The saturation field of the spin-(3/2, ½) Heisenberg comb on a J₁–J₂ backbone

Each cell n ∈ ℤ has spins aₙ and bₙ of lengths 3/2 and ½ (ħ = 1), and

H = H₀ − h Sᶻ_total, with H₀ = Σₙ [−aₙ·aₙ₊₁ + 2 aₙ·bₙ + aₙ·aₙ₊₂].

Bracket h_sat, the least h at which the polarized state is a ground state.

Bounds are rounded outwards (lower ones down, upper ones up), but values after ≈ are rounded to the nearest. Excesses come from the printed numbers, and the one after “up to” is rounded up.

The polarized state has ⟨H₀⟩ = −9/4 + 2 × 3/4 + 9/4 = 1.5 per cell. A magnon (one spin lowered by a step) of momentum k costs an eigenvalue of h + T, where the Hermitian matrix T has

T_aa = −1 − 3 cos k + 3 cos 2k, T_bb = −3, T_ab = √3.

With u = cos k, det(h + T) = h² + 6u²h − 3uh − 7h − 18u² + 9u + 9. This is h(h − 4) at k = 0 and h² + 2h − 18 at k = π. Over all k, the largest root in h occurs at cos k = 1/4. Below it a magnon lowers the energy, so h_sat ≥ h₁ = (59 + √889)/16 ≈ 5.55101.

For each spin let ν = s − Sᶻ and β = S⁺/√(2s). Then, summing the quadratic form over sites, H = const + β†(h + T)β + V, with

V = Σₙ [−ν(aₙ)ν(aₙ₊₁) + 2 ν(aₙ)ν(bₙ) + ν(aₙ)ν(aₙ₊₂) + (h − 1) ν(aₙ)(ν(aₙ) − 1)/3].

Magnons attract through ν(aₙ)ν(aₙ₊₁), so h₁ might not suffice.

N magnons that change H₀ by E prove h_sat ≥ −E/N. A site named twice is lowered twice. Each row below limits the span from the first magnon to the last, in sites ordered a₁, b₁, a₂, …, which cramps the larger N.

N | greatest span | states | momentum | mean span | h_sat ≥ | above h₁?
2 | 48 | 97 | 0.84π | 18.7 | 5.5164 | no
3 | 24 | 601 | 0.72π | 12.9 | 5.3794 | no
4 | 12 | 668 | 0.29π | 8.0 | 4.9369 | no
5 | 8 | 496 | 0 | 6.8 | 4.3023 | no
6 | 6 | 269 | 0.47π | 5.0 | 3.6242 | no

From above, H is the sum of the translates of

K = −(1/2) (a₁·a₂ + a₂·a₃) + a₁·b₁ + a₂·b₂ + a₁·a₃ − h[(1/3) (aᶻ₁ + aᶻ₂ + aᶻ₃) + (1/2) (bᶻ₁ + bᶻ₂)],

whose polarized state lies below all its states with 1, 2, 3 and 4 magnons beyond h ≈ 8.1131, 6.692, 5.734 and 5.024 respectively (no larger number needs more than the highest of these), so h_sat ≤ 8.114. Longer runs of sites, and added terms that cancel between translates, give these upper bounds:

best cluster tried of each length | equal shares | best terms added | excess over 5.5510 | time
a₁…a₃ | 8.114 | 5.599 | 0.86% | 0.3 s
a₁…b₃ | 8.315 | 5.5581 | 0.13% | 0.6 s
b₁…b₄ | 8.617 | 5.5557 | 0.085% | 3 s

So 5.5510 ≤ h_sat ≤ 5.5557, which leaves open an excess of up to 0.085% over h₁. The upper bound comes from the row b₁…b₄, by a separate certificate that is not printed.

With coupling g on aₙ·aₙ₊₂:

g | h₁ | reached at | best upper bound on a₁…b₃
0.25 | 4 | k = 0 | 4.0001
0.5 | (19 + √217)/8 ≈ 4.2164 | cos k = 1/2 | 4.2164
1.5 | (41 + √481)/8 ≈ 7.8665 | cos k = 1/6 | 8.0458
2 | 10.5831 | cos k = 1/8 | 10.8599
3 | 16.3497 | cos k = 1/12 | 16.7113